Extending a lower bound as orbitals are added: one N–H σ bond and three Si–H σ bonds of silylamine with its Si–H7 bond stretched to 3.10 Å

Silylamine (H₅NSi, SMILES N[SiH3]), with its Si–H7 bond stretched from 1.46 to 3.10 Å. Bond lengths in Å: N–H3 1.01; Si–H5 1.46; Si–H6 1.47. We keep 8 electrons in 8 localized RHF/cc-pVDZ orbitals, and freeze the other 18. Filled in the mean field: 1 = σ(N–H3), 2 = σ(Si–H6), 3 = σ(Si–H5), 4 = σ(Si–H7). Empty: 5 = σ*(Si–H7), 6 = σ*(Si–H6), 7 = σ*(Si–H5), 8 = σ*(N–H3).

Let a_p and b_p remove an up and a down electron from orbital p, and E_pq = a_p†a_q + b_p†b_q. Then H = Σ h_pq E_pq + ½ Σ (pq|rs) (E_pq E_rs − δ_qr E_ps) is defined by these rounded integrals, with h_pq = h_qp and (pq|rs) = (qp|rs) = (rs|pq). Any others are set to zero. That can drop small repulsion integrals. With that and the rounding, this H is only a model of the active space. Energies are in millihartree.
h11 = −2689, h22 = −2521, h33 = −2543, h44 = −1755, h55 = −1902, h66 = −1907, h77 = −1909, h88 = −1659, h12 = 6, h13 = −8, h14 = 25, h15 = −12, h16 = 8, h17 = 12, h18 = −140, h23 = −96, h24 = −32, h25 = 26, h26 = −83, h27 = −49, h28 = −3, h34 = −25, h35 = 25, h36 = −42, h37 = −78, h38 = −7, h45 = −264, h46 = −81, h47 = −52, h48 = 24, h56 = −4, h57 = −9, h58 = 24, h67 = −46, h68 = 6, h78 = −1
(11|11) = 754, (11|22) = 196, (11|33) = 211, (11|44) = 148, (11|55) = 210, (11|66) = 226, (11|77) = 232, (11|88) = 672, (22|22) = 589, (22|33) = 274, (22|44) = 201, (22|55) = 261, (22|66) = 491, (22|77) = 289, (22|88) = 187, (33|33) = 594, (33|44) = 195, (33|55) = 262, (33|66) = 285, (33|77) = 497, (33|88) = 201, (44|44) = 380, (44|55) = 332, (44|66) = 213, (44|77) = 208, (44|88) = 144, (55|55) = 347, (55|66) = 271, (55|77) = 273, (55|88) = 201, (66|66) = 455, (66|77) = 297, (66|88) = 214, (77|77) = 463, (77|88) = 220, (88|88) = 665
(15|15) = 10, (18|18) = 163, (24|24) = 8, (25|25) = 16, (26|26) = 112, (27|27) = 16, (35|35) = 16, (36|36) = 15, (37|37) = 112, (45|45) = 119, (46|46) = 16, (47|47) = 11, (56|56) = 22, (57|57) = 20, (67|67) = 18
(11|14) = 14, (11|15) = 59, (11|17) = −12, (11|18) = 48, (11|26) = 21, (11|37) = 19, (11|45) = 42, (11|48) = −14, (11|56) = −20, (11|58) = 29, (11|67) = −12, (11|68) = 8, (22|18) = 15, (22|24) = −13, (22|25) = −14, (22|26) = −72, (22|27) = −12, (22|35) = −16, (22|36) = 37, (22|37) = 39, (22|45) = 66, (22|46) = 47, (22|56) = −12, (22|57) = −31, (22|67) = 17, (33|15) = −8, (33|18) = 14, (33|25) = −16, (33|26) = 38, (33|27) = 39, (33|34) = −10, (33|35) = −9, (33|36) = −14, (33|37) = −75, (33|45) = 67, (33|47) = 36, (33|56) = −33, (33|67) = 27, (44|15) = −13, (44|18) = 16, (44|24) = 9, (44|25) = 19, (44|26) = 23, (44|34) = 8, (44|35) = 17, (44|37) = 23, (44|45) = −69, (44|46) = −19, (44|47) = −10, (44|48) = 12, (44|56) = 33, (44|57) = 20, (44|58) = −12, (44|67) = −8, (55|15) = −12, (55|18) = 29, (55|23) = 8, (55|24) = 9, (55|25) = 10, (55|26) = 35, (55|34) = 8, (55|35) = 10, (55|37) = 35, (55|56) = 14, (55|57) = 10, (66|18) = 28, (66|26) = −59, (66|27) = −10, (66|35) = −8, (66|36) = 25, (66|37) = 38, (66|45) = 63, (66|46) = 39, (66|56) = −10, (66|57) = −20, (66|67) = 8, (77|18) = 25, (77|25) = −8, (77|26) = 39, (77|27) = 26, (77|36) = −12, (77|37) = −59, (77|45) = 69, (77|46) = 11, (77|47) = 29, (77|56) = −24, (77|67) = 14, (88|14) = 13, (88|15) = 50, (88|17) = −10, (88|18) = 9, (88|26) = 19, (88|37) = 16, (88|45) = 39, (88|48) = −16, (88|56) = −19, (88|58) = 25, (88|67) = −11, (88|68) = 8
(15|18) = 9, (18|58) = 21, (23|26) = 11, (23|37) = 12, (24|25) = 8, (24|26) = 18, (24|45) = 9, (25|27) = −9, (25|35) = 9, (25|56) = 14, (25|67) = −9, (26|27) = 9, (26|37) = 8, (26|45) = 14, (26|67) = −9, (27|56) = −9, (27|67) = 12, (34|35) = 8, (34|37) = 14, (35|36) = −8, (35|57) = 14, (35|67) = −8, (36|37) = 14, (36|57) = −8, (36|67) = 9, (37|45) = 14, (37|67) = −12, (45|46) = 29, (45|47) = 16, (45|48) = −10, (45|56) = −18, (45|58) = 8, (47|57) = 8

We have numbered the empty orbitals roughly in order of falling occupation, from a preliminary diagonalization of the whole active space. We begin with orbitals 1 to 7, dropping every term of H that has another, and then bring back orbital 8. H, E₀, the operators and the sums over orbitals always refer to the orbitals kept so far.

E₀ is the lowest energy of this finite-basis H for 8 electrons with total spin 0. ⟨H⟩ is linear in the moments γ_pq = ⟨E_pq⟩ and Γ(pq|rs) = ⟨E_pq E_rs⟩ − δ_qr γ_ps, the spin-free one- and two-electron reduced density matrices (RDMs). As H is real, we can take the state to be real, with γ_pq = γ_qp and Γ(pq|rs) = Γ(rs|pq) = Γ(qp|sr). Minimizing ⟨H⟩ over all values of the moments that meet a chosen set of necessary conditions is a semidefinite program, and gives a lower bound (the variational 2-RDM method, or bootstrap).

Our operators are the excitations E_pq, the triplet excitations M_pq = √6 b_p†a_q, the singlet pairs S_pq = b_q a_p + b_p a_q, the triplet pairs T_pq = √6 a_q a_p, the hole pairs S† and T†, and c_p = √2 a_p and c†. The square roots only clear fractions. Averaging a state over all directions of its spin leaves γ and Γ unchanged, so we always do so, for trial states too. Then γ and Γ determine the averages of our operators' products. Normal ordering gives
⟨E_pq†E_rs⟩ = δ_pr γ_qs + Γ(qp|rs)
⟨M_pq†M_rs⟩ = 3δ_pr γ_qs − Γ(qp|rs) − 2Γ(qs|rp)
⟨S_pq†S_rs⟩ = Γ(pr|qs) + Γ(ps|qr)
⟨T_pq†T_rs⟩ = Γ(pr|qs) − Γ(ps|qr)

The N-representability conditions that we impose are:
- Sum rules, two for the number of electrons and one for the total spin: Σ γ_pp = 8, Σ_r Γ(pq|rr) = 7γ_pq and Σ_r Γ(pr|rq) = −2γ_pq.
- Box bounds: 0 ≤ γ_pp ≤ 2, 0 ≤ Γ(pp|qq) ≤ 4, and any other γ is within ±1 and Γ within ±2.
- ⟨A†A⟩ ≥ 0 for each single operator A above.
- The square O†O has ⟨O†O⟩ ≥ 0 for every real combination O of the operators in a chosen basis, so that their moment matrix ⟨A†B⟩ is positive semidefinite. It has a block for each type of operator, and the constant 1 counts as type E. Complete blocks give the P (S, T), Q (S†, T†) and G (E, M) conditions.

This H is small enough to diagonalize, so we do that first. To make a trial state, we take the main kets of the exact lowest state, and optimize and round their amplitudes. This trial state, which we don't normalize, gives an upper bound. In its kets, pq creates the singlet pair a_p†b_q† + a_q†b_p†, and pp creates a_p†b_p†.
ψ = 100|11 22 33 44⟩ − 38|11 22 33 55⟩ − 10|11 22 33 56⟩ + 9|11 22 33 45⟩ − 9|11 22 44 77⟩ − 8|11 33 44 66⟩ + 7|11 22 33 46⟩ − 5|11 22 33 57⟩ − 4|11 22 35 44⟩ − 3|11 22 33 66⟩ + 3|11 22 55 77⟩ + 3|11 33 55 66⟩ + 2|11 22 33 47⟩ − 2|11 25 33 44⟩ − 2|11 26 33 44⟩ + 2|14 22 33 55⟩ − |11 22 33 67⟩ − |11 22 36 44⟩ − |11 22 37 44⟩ − |11 22 37 45⟩ − |11 22 44 67⟩ − |11 22 45 77⟩ + |11 22 56 77⟩ − |11 24 33 55⟩ − |11 24 33 66⟩ + |11 25 33 66⟩ − |11 26 33 45⟩ − |11 33 44 67⟩ − |11 33 45 66⟩ + |14 22 33 56⟩
Its energy is U ≈ −11893.306, and its correlation energy, counted from its first ket, is 78. The orbitals hold 2.00, 1.99, 1.98, 1.69, 0.28, 0.04 and 0.02 electrons. By the gap we mean U minus the lower bound, and by a gain or loss a rise or fall of the lower bound. We also solve with complete blocks beforehand, and use that bound and E₀ to judge our progress and decide when to stop.

We start with the operators that come nearest to annihilating ψ, those whose ⟨A†A⟩ in ψ is under 0.3 times its average over all states with this number and spin:
Block E: all but the constant, E11, E22, E33, E41, E42, E43, E44, E45, E51, E52, E53, E54, E61, E62, E63, E64, E65, E71, E72, E73, E74 and E75
Block M: all but M41, M42, M43, M45, M51, M52, M53, M54, M61, M62, M63, M64, M65, M71, M72, M73, M74 and M75
Block S: S16, S17, S26, S27, S36, S37, S45, S46, S47, S56, S57, S66, S67, S77
Block S†: all but S44†, S46†, S47†, S55†, S56†, S57†, S66†, S67† and S77†
Block T: all but T12, T13, T14, T15, T23, T24, T25, T34 and T35
Block T†: all but T46†, T47†, T56†, T57† and T67†
Block c: c5, c6, c7
Block c†: c1†, c2†, c3†
The bound is then −14284.

At each step we look for single operators or small groups that would rule out the current minimizer, and shortlist them, mainly by cheap estimates that use ψ. We try each candidate by solving again, and keep the one that raises the bound most per operator. Those that we show or work through are picked afterwards: the winner, and a sample that favours large gains and violations. Choices are made before rounding, and ties or very near ties are broken arbitrarily. Gains, losses and computed bounds follow from the rounded gaps, so a very small gain or loss shows as zero. Moments, matrix entries, weights and other diagnostics are each rounded from unrounded values, so they can disagree in the last digits, or show as zero when small. Numbers are computed in floating point unless they are called proved. Proved bounds are rounded outwards, and the windows between them come from the printed numbers, as do percentages. By the minimizer we mean the optimal moments, taken near their analytic centre if they aren't unique.

The dual solution is a certificate: it writes ⟨H⟩ as the bound plus nonnegative terms, such as weighted squares. A term's slack is its value in ψ, so the slacks add up to the gap and show where the bound, or ψ, falls short. In a tight certificate, an operator's square can therefore have a large weight only if the operator nearly annihilates ψ. A certificate's split into squares isn't unique, so squares that we quote in different places can come from different splits. In tables, O combines the new operators, and perhaps some already in the basis, so that its square has a negative average at the minimizer.

Step 1. The gap is 2391. We try 31 candidates, and show 9.
Terms with most slack, taking at most one from each block: 112(2 + Γ(26|26)) has 207; 112(2 + Γ(37|37)) has 205.
The off-diagonal moments that lower the minimizer's energy most, relative to ψ, are Γ(33|45) = −2 (0.16 in ψ; coefficient 134 in ⟨H⟩, counting every term with this moment), Γ(22|45) = −2 (0.16 in ψ; coefficient 132 in ⟨H⟩) and Γ(44|45) = 2 (0.15 in ψ; coefficient −138 in ⟨H⟩).
add | O | ⟨O†O⟩ | in ψ | gain
E45 | E45 − 0.8 E56 + 0.7 E55 | −5.4 | 0.41 | 383
E54 | E54 + 0.7 E46 + 0.6 E55 | −5.2 | 1.7 | 549
M45 | M44 + M45 | −12 | 0.4 | 457
M52 | M27 + M52 | −11 | 5.1 | 197
M53 | M53 − 0.7 M25 + 0.7 M36 | −15 | 5.1 | 197
M54 | M54 − 0.8 M46 − 0.8 M47 | −17 | 3.9 | 419
S22 | S22 − 0.7 S57 + 0.7 S67 | −11 | 3.9 | 377
S44 | S44 − 0.7 S45 + 0.7 S66 | −11 | 2.8 | 443
S44† | S44† − S45† | −11 | 0.3 | 401
We keep E54, which moves an electron from σ(Si–H7) to σ*(Si–H7).

Step 2. The gap is 1842. We try 31 candidates, and show 9.
Slack in each block or other part of the certificate, leaving out any that rounds to zero: box bounds 1720, single operators 23, E 71, M 10, S 5, S† 10, T 2, T† 1.
add | O | ⟨O†O⟩ | in ψ | gain
E45 | E45 + 0.7 E37 − 0.7 E56 | −4.9 | 0.41 | 413
E62 | E62 + 0.9 E27 + 0.9 E37 | −5.3 | 1.9 | 354
E73 | E36 + E73 + 0.8 E26 | −5.5 | 2.0 | 341
M62 | M62 − 0.9 M24 − 0.9 M27 | −17 | 5.9 | 299
M63 | M63 − 0.9 M36 + 0.8 M35 | −16 | 5.8 | 170
M73 | M73 − 0.9 M34 − 0.9 M36 | −17 | 5.9 | 287
S22, S33, S55 | S55 + S77 + 0.7 S22 + 0.7 S33 | −27 | 3.9 | 1028
S33 | S33 + 0.9 S66 − 0.8 S56 | −11 | 4.0 | 370
S55† | S55† + 0.9 S11† + 0.8 S22† | −11 | 3.4 | 202
We keep E45, which moves an electron from σ*(Si–H7) to σ(Si–H7). To see why E45 and E54 go together, note that E45|11 22 33 55⟩ = E54|11 22 33 44⟩. These kets have amplitudes −38 and 100 in ψ, so they cancel in E45 + 0.38 E54. Its square averages to 0.057 in ψ, against 0.29 for E45 alone. The new certificate has E45 in the square of E45 + 0.86 E54 + 0.34 E55 − 0.26 E56 + …, with weight 69, and its cross terms with E45 supply all of the coefficient 119 of Γ(45|45) in ⟨H⟩.

Steps 3 to 17, showing only what we keep:
step | gap | add | O | ⟨O†O⟩ | in ψ | gain
3 | 1429 | S33 | S33 − 0.8 S56 + 0.8 S66 | −11 | 4.0 | 374
4 | 1055 | S22 | S22 − 0.8 S57 + 0.8 S67 | −11 | 3.9 | 366
5 | 689 | S55 | S55 + 0.8 S77 + 0.7 S33 | −11 | 2.1 | 182
6 | 507 | S44 | S44 + 0.8 S66 + 0.6 S22 | −11 | 4.3 | 159
7 | 348 | S55† | S11† + 0.7 S55† | −4.4 | 1.6 | 59
8 | 289.1 | S44† | S44† − 0.9 S45† | −1.8 | 0.36 | 78.0
9 | 211.1 | E62 | E37 + 0.7 E62 | −1.8 | 1.0 | 53.5
10 | 157.6 | S25 | S67 − 0.9 S25 | −3.3 | 0.23 | 49.1
11 | 108.5 | E75 | E36 − 0.9 E75 | −3.3 | 0.23 | 33.7
12 | 74.8 | S77† | S33† + 0.2 S77† | −0.19 | 0.052 | 18.9
13 | 55.9 | S66† | S22† + 0.2 S66† | −0.16 | 0.058 | 13.7
14 | 42.2 | S46† | S22† + 0.7 S46† | −0.31 | 0.19 | 7.4
15 | 34.8 | S47† | S33† + 0.7 S47† | −0.17 | 0.19 | 4.4
16 | 30.4 | E73 | E37 + 0.7 E26 + 0.5 E45 + 0.3 E54 + 0.2 E62 + 0.2 E73 | −0.10 | 0.080 | 2.9
17 | 27.52 | S56† | S44† + 0.4 S55† + 0.2 S56† | −0.072 | 0.027 | 2.92

With 17 operators added, the gap is 24.60. We stop here to keep the program small. We try removing each operator in turn, and drop 24 that add little. We keep these, with a gap of 26.02:
Block E: all but the constant, E11, E13, E21, E22, E31, E33, E41, E42, E43, E44, E51, E52, E53, E61, E63, E64, E65, E71, E72 and E74
Block M: all but M11, M12, M21, M22, M31, M41, M42, M43, M45, M51, M52, M53, M54, M61, M62, M63, M64, M65, M71, M72, M73, M74 and M75
Block S: all but S11, S12, S13, S14, S15, S16, S17, S23, S24, S34 and S35
Block S†: all but S13†, S17†, S57† and S67†
Block T: T26, T27, T36, T37, T45, T46, T56, T57
Block T†: all but T14†, T15†, T46†, T47†, T56†, T57† and T67†

The sum-of-squares certificate for the conditions that we chose, rounded to rational numbers and verified in exact arithmetic, proves E₀ ≥ −11919.33.

With the trial state, we have proved −11919.33 ≤ E₀ ≤ −11893.30, a window of 26.03, or 33% of ψ's correlation energy. Our earlier diagonalization gave E₀ ≈ −11896.04, so the lower bound is off by 23.29 and the upper by 2.74.

Now bring back orbital 8, σ*(N–H3). That can lower E₀, so the last lower bound need not hold.

As before, we first diagonalize H, solve with complete blocks, and make a trial state:
ψ = 100|11 22 33 44⟩ − 39|11 22 33 55⟩ − 11|11 22 33 56⟩ + 10|11 22 33 45⟩ − 9|11 22 44 77⟩ − 9|11 33 44 66⟩ − 9|22 33 44 88⟩ + 7|11 22 33 46⟩ − 5|11 22 33 57⟩ + 4|11 22 33 58⟩ − 4|11 22 35 44⟩ − 3|11 22 33 66⟩ + 3|11 22 55 77⟩ + 3|11 33 55 66⟩ + 3|22 33 55 88⟩ + 2|11 22 33 47⟩ − 2|11 22 33 48⟩ − 2|11 25 33 44⟩ − 2|11 26 33 44⟩ + 2|14 22 33 55⟩ − |11 22 33 67⟩ + |11 22 33 68⟩ − |11 22 36 44⟩ − |11 22 37 44⟩ − |11 22 37 45⟩ + |11 22 38 44⟩ − |11 22 44 67⟩ − |11 22 45 77⟩ + |11 22 56 77⟩ − |11 24 33 55⟩ − |11 24 33 66⟩ + |11 25 33 66⟩ − |11 33 44 67⟩ − |11 33 45 66⟩ + |11 33 46 55⟩ + |14 22 33 56⟩ + |18 22 33 55⟩ − |22 33 45 88⟩ − |22 33 46 88⟩ + |22 33 56 88⟩ + |22 44 77 88⟩ + |33 44 66 88⟩
Its energy is U ≈ −11910.322, and its correlation energy, counted from its first ket, is 95. The orbitals hold 1.98, 1.98, 1.98, 1.67, 0.30, 0.05, 0.02 and 0.02 electrons.

With the basis that we have, the bound is −13691.

No operator in the basis acts on the new orbital yet. So for as long as box bounds account for over 30% of the gap, we try whole classes of operators that do, and keep the class that gains most per operator if it closes at least a fifth of the gap. The gap is 1781.
Slack by part: box bounds 1651, single operators 7, E 40, M 9, S 23, S† 45, T 2, T† 4.
Terms with most slack: 163(2 + Γ(18|18)) has 298; 58(2 + Γ(11|58)) has 112; 56(2 + Γ(11|18)) has 112.
Off the diagonal, the energy is lowered most by Γ(18|18) = −2 (−0.17 in ψ; coefficient 163 in ⟨H⟩), Γ(15|88) = −2 (0.00 in ψ; coefficient 100 in ⟨H⟩) and Γ(11|18) = −2 (−0.01 in ψ; coefficient 96 in ⟨H⟩).
add | gain
E18, E28, E38, E48, E58, E68, E78 | 344
E18, E28, E38, E48, E58, E68, E78, E81, E82, E83, E84, E85, E86, E87, E88 | 1196
E81, E82, E83, E84, E85, E86, E87 | 253
M18, M28, M38, M48, M58, M68, M78 | 501
M18, M28, M38, M48, M58, M68, M78, M81, M82, M83, M84, M85, M86, M87, M88 | 1284
M81, M82, M83, M84, M85, M86, M87 | 359
S18, S28, S38, S48, S58, S68, S78, S88 | 557
S18†, S28†, S38†, S48†, S58†, S68†, S78†, S88† | 999
T18, T28, T38, T48, T58, T68, T78 | 183
T18†, T28†, T38†, T48†, T58†, T68†, T78† | 181
We keep S18†, S28†, S38†, S48†, S58†, S68†, S78† and S88†.

The gap is 782.
Slack by part: box bounds 525, single operators 6, E 34, M 10, S 20, S† 182, T 1, T† 4.
Terms with most slack: the square of S11† + 0.84 S88† + 0.69 S58† − 0.51 S48† + … with weight 25 has 80; 40(2 + Γ(11|58)) has 78.
Off the diagonal, the energy is lowered most by Γ(15|88) = −2 (0.00 in ψ; coefficient 100 in ⟨H⟩), Γ(18|55) = −2 (−0.01 in ψ; coefficient 58 in ⟨H⟩), Γ(11|58) = −2 (−0.06 in ψ; coefficient 58 in ⟨H⟩) and Γ(18|66) = −2 (0.00 in ψ; coefficient 56 in ⟨H⟩).
add | gain
E18, E28, E38, E48, E58, E68, E78 | 528
E18, E28, E38, E48, E58, E68, E78, E81, E82, E83, E84, E85, E86, E87, E88 | 702
E81, E82, E83, E84, E85, E86, E87 | 294
M18, M28, M38, M48, M58, M68, M78 | 468
M18, M28, M38, M48, M58, M68, M78, M81, M82, M83, M84, M85, M86, M87, M88 | 672
M81, M82, M83, M84, M85, M86, M87 | 303
S18, S28, S38, S48, S58, S68, S78, S88 | 251
T18, T28, T38, T48, T58, T68, T78 | 186
T18†, T28†, T38†, T48†, T58†, T68†, T78† | 128
We keep E18, E28, E38, E48, E58, E68 and E78.

If a square averages to −v at the minimizer, forcing it up to zero should raise the bound by about kv²/2, where k is its stiffness. A new operator often gains more than that, since it allows other squares too. One extra solve gives the stiffness of every square: 1/k = gᵀ(∇²Φ)⁻¹g, where g is the gradient of that average with respect to the independent moments, and Φ = −μ Σ log det is the interior-point solver's barrier, summed over the blocks and scalar inequalities, at the central path's point with μ = gap/200. These estimates can be a poor guide, so we leave them out at steps where box bounds account for much of the gap.

Step 1. The gap is 253.5. We try 30 candidates, and show 9.
(a) The minimizer has Γ(58|58) = −0.75 (0.00 in ψ; coefficient 0 in ⟨H⟩), Γ(55|55) = 0.20 and Γ(88|88) = 0. For O = S88 + 0.9 S55,
⟨O†O⟩ = 2Γ(88|88) + 1.62Γ(55|55) + 3.6Γ(58|58) = 0.00 + 0.32 − 2.70 = −2.38, against 0.43 in ψ.
Adding S88 would give the enlarged matrix the lowest eigenvalue −1.8, whose eigenvector's square has stiffness 15, which suggests a gain of 24. It gains 14.5.
(b) The minimizer has Γ(17|78) = −2 (0.00 in ψ; coefficient 0 in ⟨H⟩), γ11 = 1.79, γ77 = 0.18, Γ(11|88) = 0.01, Γ(18|77) = −0.07, Γ(18|81) = 0.01 and Γ(77|77) = 0.09. For O = M77 − 0.6 M81,
⟨O†O⟩ = [3γ77 − 3Γ(77|77)] + 0.36[3γ11 − 2Γ(11|88) − Γ(18|81)] + 1.2[2Γ(17|78) + Γ(18|77)] = 0.27 + 1.92 − 4.88 = −2.69, against 2.2 in ψ.
Adding M81 would give eigenvalue −3.4 and stiffness 1.9, so we expect 11. It gains 14.7.
Gains from other candidates: E22 → 29.2; E22, E85 and E88 → 157.3; E88 → 106.0; M18 → 21.8; M58 → 46.7; S68 → 9.1; S17† → 15.8.
We keep E88, which counts the electrons in σ*(N–H3).

Step 2. The gap is 147.5. We try 29 candidates, and show 11.
Slack by part: box bounds 32, single operators 4, E 27, M 5, S 11, S† 65, T 1, T† 3.
(a) The minimizer has Γ(56|68) = −2 (0.00 in ψ; coefficient 0 in ⟨H⟩), γ58 = −0.65 (−0.03 in ψ; coefficient 48 in ⟨H⟩), γ55 = 0.45, γ88 = 0.12, Γ(56|65) = −0.01 and Γ(68|86) = −0.08. For O = E68 + 0.9 E65,
⟨O†O⟩ = [γ88 + Γ(68|86)] + 0.81[γ55 + Γ(56|65)] + 1.8[γ58 + Γ(56|68)] = 0.04 + 0.36 − 4.77 = −4.37, against 0.22 in ψ.
Adding E65 would give eigenvalue −2.4 and stiffness 17, so we expect 49. It gains 44.9.
(b) The minimizer has Γ(55|66) = 0.11, Γ(58|66) = 0.01 and Γ(66|88) = 0.08. For O = T56 + T68,
⟨O†O⟩ = [Γ(55|66) − Γ(56|65)] + [Γ(66|88) − Γ(68|86)] + 2[Γ(56|68) − Γ(58|66)] = 0.12 + 0.16 − 4.02 = −3.74, against 0.01 in ψ.
Adding T68 would give eigenvalue −1.9 and stiffness 14, so we expect 25. It gains 34.7.
(c) The minimizer has Γ(18|33) = 2 (−0.01 in ψ; coefficient 28 in ⟨H⟩), Γ(18|44) = −1.92 (0.00 in ψ; coefficient 32 in ⟨H⟩), γ33 = 1.89, γ44 = 1.54, Γ(18|81) = 0.00, Γ(33|33) = 1.82, Γ(33|44) = 2.95 and Γ(44|44) = 1.24. For O = E18 − 0.7 E33 + 0.7 E44,
⟨O†O⟩ = [γ88 + Γ(18|81)] + 0.49[γ33 + Γ(33|33)] + 0.49[γ44 + Γ(44|44)] − 1.4Γ(18|33) + 1.4Γ(18|44) − 0.98Γ(33|44) = 0.12 + 1.82 + 1.36 − 2.80 − 2.69 − 2.89 = −5.08, against 0.35 in ψ.
Adding E33 and E44 would give eigenvalue −2.7 and stiffness 4.8, so we expect 17. They gain 41.5, and separately they gain 19.1 and 19.5.
Gains from other candidates: E85 → 43.9; E86 → 43.9; M58 → 43.6; M58 and M85 → 44.4; M85 → 36.8; M86 → 36.3; S58 → 13.9; S68 → 43.3.
We keep E65, which moves an electron from σ*(Si–H7) to σ*(Si–H6).

Step 3. The gap is 102.6. We try 29 candidates, and show 8.
(a) The minimizer has Γ(18|44) = −1.93 (0.00 in ψ; coefficient 32 in ⟨H⟩), Γ(18|33) = 2 (−0.01 in ψ; coefficient 28 in ⟨H⟩), γ33 = 1.88, γ44 = 1.37, γ88 = 0.15, Γ(18|81) = 0.00, Γ(33|33) = 1.82, Γ(33|44) = 2.62 and Γ(44|44) = 1.07. For O = E18 + 0.7 E44 − 0.6 E33,
⟨O†O⟩ = [γ88 + Γ(18|81)] + 0.49[γ44 + Γ(44|44)] + 0.36[γ33 + Γ(33|33)] + 1.4Γ(18|44) − 1.2Γ(18|33) − 0.84Γ(33|44) = 0.15 + 1.20 + 1.33 − 2.70 − 2.40 − 2.20 = −4.62, against 0.30 in ψ.
Adding E33 and E44 would give eigenvalue −2.7 and stiffness 6.3, so we expect 23. They gain 26.8, and separately they gain 8.1 and 10.5.
(b) The minimizer has Γ(18|44) = −1.93 (0.00 in ψ; coefficient 32 in ⟨H⟩) and Γ(18|33) = 2 (−0.01 in ψ; coefficient 28 in ⟨H⟩). For A = E18, B = E44, C = E33 and D = E81,
⟨A†A⟩ = γ88 + Γ(18|81) = 0.15
⟨A†B⟩ = Γ(18|44) = −1.93, ⟨B†B⟩ = γ44 + Γ(44|44) = 2.44
⟨A†C⟩ = Γ(18|33) = 2, ⟨B†C⟩ = Γ(33|44) = 2.62, ⟨C†C⟩ = γ33 + Γ(33|33) = 3.71
⟨A†D⟩ = Γ(18|18) = −0.41, ⟨B†D⟩ = Γ(18|44) = −1.93, ⟨C†D⟩ = Γ(18|33) = 2, ⟨D†D⟩ = γ11 + Γ(18|81) = 1.86
So O = A + 0.9B − 0.8C + 0.7D has ⟨O†O⟩ = −10, against 1.2 in ψ.
Adding E33, E44 and E81 would give eigenvalue −3.7 and stiffness 3.0, so we expect 21. They gain 33.6, and separately they gain 8.1, 10.5 and 7.0.
Gains from other candidates: E44 → 10.5; E81 → 7.0; M18 → 7.2; S48 → 2.4; T14 and T48 → 3.3; T38† → 2.2.
We keep E33 and E44. The sum E33 + E77 counts the electrons in σ(Si–H5) and σ*(Si–H5) together, and that number fluctuates much less than its parts: its variance is 0.0080 in ψ, against 0.034 for E33 alone. The new certificate has E33 in the square of E77 − 0.85 E44 + 0.84 E33 − 0.69 E55 + …, with weight 20.

Step 4. The gap is 75.8. We try 29 candidates, and show 11.
Terms with most slack: the square of S11† + 0.31 S15† + 0.27 S88† + 0.05 S18† + … with weight 142 has 19; the square of E88 + 0.47 E15 + 0.39 E58 + 0.24 E37 + … with weight 74 has 6.
(a) The minimizer has Γ(33|88) = 0.19 (0.04 in ψ) and Γ(15|88) = −0.10 (0.00 in ψ; coefficient 100 in ⟨H⟩). For A = E88, B = E11, C = E33 and D = E15,
⟨A†A⟩ = γ88 + Γ(88|88) = 0.10
⟨A†B⟩ = Γ(11|88) = 0.002, ⟨B†B⟩ = γ11 + Γ(11|11) = 3.80
⟨A†C⟩ = Γ(33|88) = 0.188, ⟨B†C⟩ = Γ(11|33) = 3.73, ⟨C†C⟩ = γ33 + Γ(33|33) = 3.82
⟨A†D⟩ = Γ(15|88) = −0.10, ⟨B†D⟩ = γ15 + Γ(11|15) = −0.14, ⟨C†D⟩ = Γ(15|33) = −0.09, ⟨D†D⟩ = γ55 + Γ(15|51) = 0.16
So O = A + 0.7B − 0.7C + 0.5D has ⟨O†O⟩ = −0.18, against 0.024 in ψ.
Adding E11 would give eigenvalue −0.19 and stiffness 100, so we expect 1.8. It gains 18.8.
(b) The minimizer has Γ(46|78) = 0.41 (0.00 in ψ; coefficient 0 in ⟨H⟩) and Γ(47|78) = 0.39 (0.00 in ψ; coefficient 0 in ⟨H⟩). For A = M48, B = M67 and C = M77,
⟨A†A⟩ = 3γ88 − 2Γ(44|88) − Γ(48|84) = 0.09
⟨A†B⟩ = −2Γ(46|78) − Γ(48|76) = −0.83, ⟨B†B⟩ = 3γ77 − 2Γ(66|77) − Γ(67|76) = 0.07
⟨A†C⟩ = −2Γ(47|78) − Γ(48|77) = −0.80, ⟨B†C⟩ = −3Γ(67|77) = −0.02, ⟨C†C⟩ = 3γ77 − 3Γ(77|77) = 0.04
So O = A + 0.7B + 0.7C has ⟨O†O⟩ = −2.2, against 0.05 in ψ.
Adding M48 would give eigenvalue −1.4 and stiffness 0.43, so we expect 0.4. It gains 0.6.
Gains from other candidates: the constant → 8.4; E81 → 6.8; E85 → 5.5; M38 → 0.8; M58 → 3.0; M68 → 1.6; S78 → 0.5; S88 → 1.4; T25 → 2.5.
We keep E11, which counts the electrons in σ(N–H3). The sum E11 + E88 counts the electrons in σ(N–H3) and σ*(N–H3) together, and that number fluctuates much less than its parts: its variance is 0.0045 in ψ, against 0.032 for E11 alone. The new certificate has E11 in the square of E88 + 0.5 E11 − 0.31 E33 + 0.16 E58 + …, with weight 201, and its cross terms with E11 supply 32 of the coefficient 58 of Γ(11|58) in ⟨H⟩.

Step 5. The gap is 57.0. We try 29 candidates, and show 9.
Off the diagonal, the energy is lowered most by Γ(18|18) = −0.33 (−0.17 in ψ; coefficient 163 in ⟨H⟩), Γ(18|58) = −0.27 (0.00 in ψ; coefficient 42 in ⟨H⟩) and Γ(37|37) = −0.26 (−0.17 in ψ; coefficient 112 in ⟨H⟩).
add | lowest eigenvector of the enlarged matrix | eigenvalue −v | eigenvector's square in ψ | k | kv²/2 | gain
E22 | 0.6 E22 − 0.4 E18 − 0.4 E11 − 0.3 E88 + … | −0.12 | 0.014 | 85 | 0.6 | 7.1
E81 | 0.7 E18 + 0.6 E58 + 0.2 E81 + 0.2 E55 + … | −0.11 | 0.079 | 130 | 0.8 | 8.0
E85 | 0.7 E58 − 0.6 E85 − 0.3 E18 + 0.1 E38 + … | −0.56 | 0.13 | 6.9 | 1.1 | 8.9
E87 | 0.7 E87 − 0.6 E47 + 0.2 E25 − 0.2 E17 + … | −0.34 | 0.012 | 1.7 | 0.1 | 0.6
M11 | 0.8 M11 + 0.4 M15 + 0.2 M37 + 0.2 M17 + … | −0.19 | 0.011 | 62 | 1.1 | 6.2
M18 | 0.7 M18 − 0.5 M13 + 0.4 M77 + 0.3 M33 + … | −0.29 | 0.042 | 1.4 | 0.1 | 0.4
M58, M85 | 0.8 M58 + 0.6 M85 + 0.07 M66 − 0.07 M44 + … | −1.5 | 0.34 | 0.60 | 0.7 | 2.1
S88 | 0.7 S88 − 0.6 S55 − 0.2 S46 + 0.1 S45 + … | −1.1 | 0.12 | 1.2 | 0.7 | 0.6
T25 | 0.9 T26 − 0.3 T25 − 0.2 T56 + 0.1 T27 + … | −0.065 | 0.010 | 270 | 0.6 | 1.7
We keep E85, which moves an electron from σ*(Si–H7) to σ*(N–H3).

Step 6. The gap is 48.1. We try 26 candidates, and show 10.
Slack by part: box bounds 0.2, single operators 0.8, E 19.6, M 2.7, S 5.9, S† 16.9, T 1.0, T† 1.0.
add | eigenvector | −v | in ψ | k | kv²/2 | gain
1 | 0.3 E88 + 0.3 E18 − 0.2 E17 − 0.6 + … | −0.016 | 0.010 | 5100 | 0.7 | 6.4
E22 | 0.6 E22 − 0.4 E11 − 0.3 E18 − 0.3 E88 + … | −0.10 | 0.012 | 130 | 0.7 | 6.4
E86 | 0.7 E86 + 0.5 E46 − 0.4 E36 + 0.2 E47 + … | −0.25 | 0.016 | 3.8 | 0.1 | 0.9
E87 | 0.7 E87 − 0.5 E47 − 0.4 E78 + 0.2 E25 + … | −0.37 | 0.013 | 1.3 | 0.1 | 0.5
M11 | 0.8 M11 + 0.3 M35 + 0.3 M37 + 0.2 M17 + … | −0.13 | 0.012 | 48 | 0.4 | 2.9
M38 | 0.7 M38 + 0.6 M66 + 0.3 M44 + 0.2 M55 + … | −0.27 | 0.017 | 2.2 | 0.1 | 0.2
M48 | 0.7 M48 + 0.6 M77 − 0.4 M66 − 0.2 M76 + … | −0.67 | 0.014 | 0.49 | 0.1 | 0.5
S35 | 0.4 S57 + 0.4 S55 − 0.3 S37 + 0.3 S35 + … | −0.029 | 0.022 | 520 | 0.2 | 0.9
S88 | 0.7 S88 − 0.7 S77 − 0.1 S47 − 0.08 S55 + … | −0.44 | 0.019 | 0.18 | <0.1 | 0.1
T25 | 0.9 T26 − 0.3 T25 − 0.2 T56 + 0.1 T27 + … | −0.060 | 0.011 | 300 | 0.5 | 1.5
We keep the constant.

Steps 7 to 11, showing only what we keep:
step | gap | add | O | ⟨O†O⟩ | in ψ | gain
7 | 41.7 | E81 | E18 + 0.2 E81 + 0.2 E85 | −0.030 | 0.037 | 6.6
8 | 35.1 | M22 | M22 + 0.8 M33 | −0.052 | 0.012 | 3.6
9 | 31.5 | M65 | M66 − 0.3 M65 | −0.024 | 0.011 | 1.6
10 | 29.89 | M11 | M11 − 0.5 M33 − 0.4 M23 | −0.038 | 0.016 | 1.46
11 | 28.43 | E63 | E68 − 0.1 E63 | −0.015 | 0.035 | 1.21

Step 12. The gap is 27.22. We try 34 candidates, and show 7.
Slack by part: E 13.4, M 2.9, S 2.8, S† 7.6, T† 0.5.
Terms with most slack: the square of E37 + 0.62 E26 + 0.51 E58 + 2.21 + … with weight 41 has 2.3; the square of S35† − 0.92 S33† − 0.91 S23† − 0.78 S22† + … with weight 20 has 2.1; the square of S66 − 0.82 S57 + 0.67 S77 − 0.4 S56 + … with weight 36 has 1.3.
Off the diagonal, the energy is lowered most by Γ(18|18) = −0.22 (−0.17 in ψ; coefficient 163 in ⟨H⟩), Γ(37|37) = −0.23 (−0.17 in ψ; coefficient 112 in ⟨H⟩) and Γ(26|26) = −0.21 (−0.17 in ψ; coefficient 112 in ⟨H⟩).
Gains from some candidates: E64 → 0.69; M18 → 0.20; M48 and M87 → 0.50; M75 → 0.73; S48 → 0.32; S88 → 0.07; T35 → 0.28.
A larger group can help where its members can't. So when progress is slow, we may also add many of a block's operators at once, and repeatedly drop those that the certificate needs least. Of the groups along the way that are small enough for one step (never over 14) and keep over 15% of the gain that the pruning starts with, we take the one that gains most per operator. Blocks that are hardly violated or lack fewer than four operators are left out. A dash means that the operators added gain too little to be worth pruning, or that pruning left no such group.
block | lowest eigenvalue if complete | missing operators | gain from all | group left by pruning | its gain | per operator
E | −0.35 | 20 | 8.78 | E22, E41, E52, E53 | 3.11 | 0.78
M | −0.95 | 35 | 12.40 | M18, M81 | 2.25 | 1.13
S | −0.76 | 19 | 6.17 | S11, S14, S15, S18, S24, S34, S35, S58, S88 | 4.54 | 0.50
S† | −0.076 | 4 | 3.65 | S57†, S67† | 3.41 | 1.71
T | −0.13 | 20 | 3.82 | T14, T15, T18, T35, T58 | 2.05 | 0.41
T† | −0.061 | 14 | 3.52 | T18†, T46†, T47†, T48†, T56†, T57†, T58†, T68† | 2.72 | 0.34
We keep S57† and S67†.
Along the way we also measured S57† alone, which would have gained 2.23. That is more per operator than our choice, but we take only groups from pruning.

With 29 operators added, the gap is 23.81. We stop here to keep the program small. We try removing each operator in turn, and drop 27 that add little. We keep these, with a gap of 25.18:
Block E: all but E13, E21, E22, E31, E41, E42, E43, E51, E52, E53, E61, E64, E71, E72, E74, E82, E83, E84, E86 and E87
Block M: M11, M14, M22, M23, M24, M25, M26, M33, M34, M35, M37, M44, M46, M47, M55, M56, M65, M66, M67, M76, M77
Block S: S22, S25, S26, S27, S33, S36, S37, S44, S45, S46, S47, S55, S56, S57, S66, S67, S77
Block S†: all but S12†, S13†, S17†, S28† and S38†
Block T†: T24†, T26†, T34†, T36†, T37†, T45†

The sum-of-squares certificate for the conditions that we chose, rounded to rational numbers and verified in exact arithmetic, proves E₀ ≥ −11935.50. These are some of its main squares:
weight | operator | slack
441 | E88 + 0.83 E11 + 0.17 E44 − 2.31 + … | 0.9
361 | E18 + 0.12 E81 + 0.07 E11 − 0.15 + … | 1.0
174 | S11† + 0.11 S88† + 0.05 S15† + 0.03 S18† + … | 0.9
134 | E77 + 0.94 E33 − 0.39 E37 − 2.58 + … | 0.8
89 | S45† − 0.36 S44† + 0.25 S46† + 0.14 S47† + … | 0.2
The sum E11 + E88 counts the electrons in σ(N–H3) and σ*(N–H3) together, and that number fluctuates much less than its parts: its variance is 0.0045 in ψ, against 0.035 for E88 alone.

With the trial state, we have proved −11935.50 ≤ E₀ ≤ −11910.32, a window of 25.18, or 27% of ψ's correlation energy. Our earlier diagonalization gave E₀ ≈ −11914.01, so the lower bound is off by 21.49 and the upper by 3.69.

Here is a summary, with the gaps that complete blocks would leave, alone and with the T1 and T2 conditions (⟨O†O + OO†⟩ ≥ 0 for every cubic O):
orbitals | operators kept | gap | with P, Q and G | with T1 and T2 too
7 | 118 | 26.02 | 6.97 | 2.790
8 | 120 | 25.18 | 9.18 | 3.77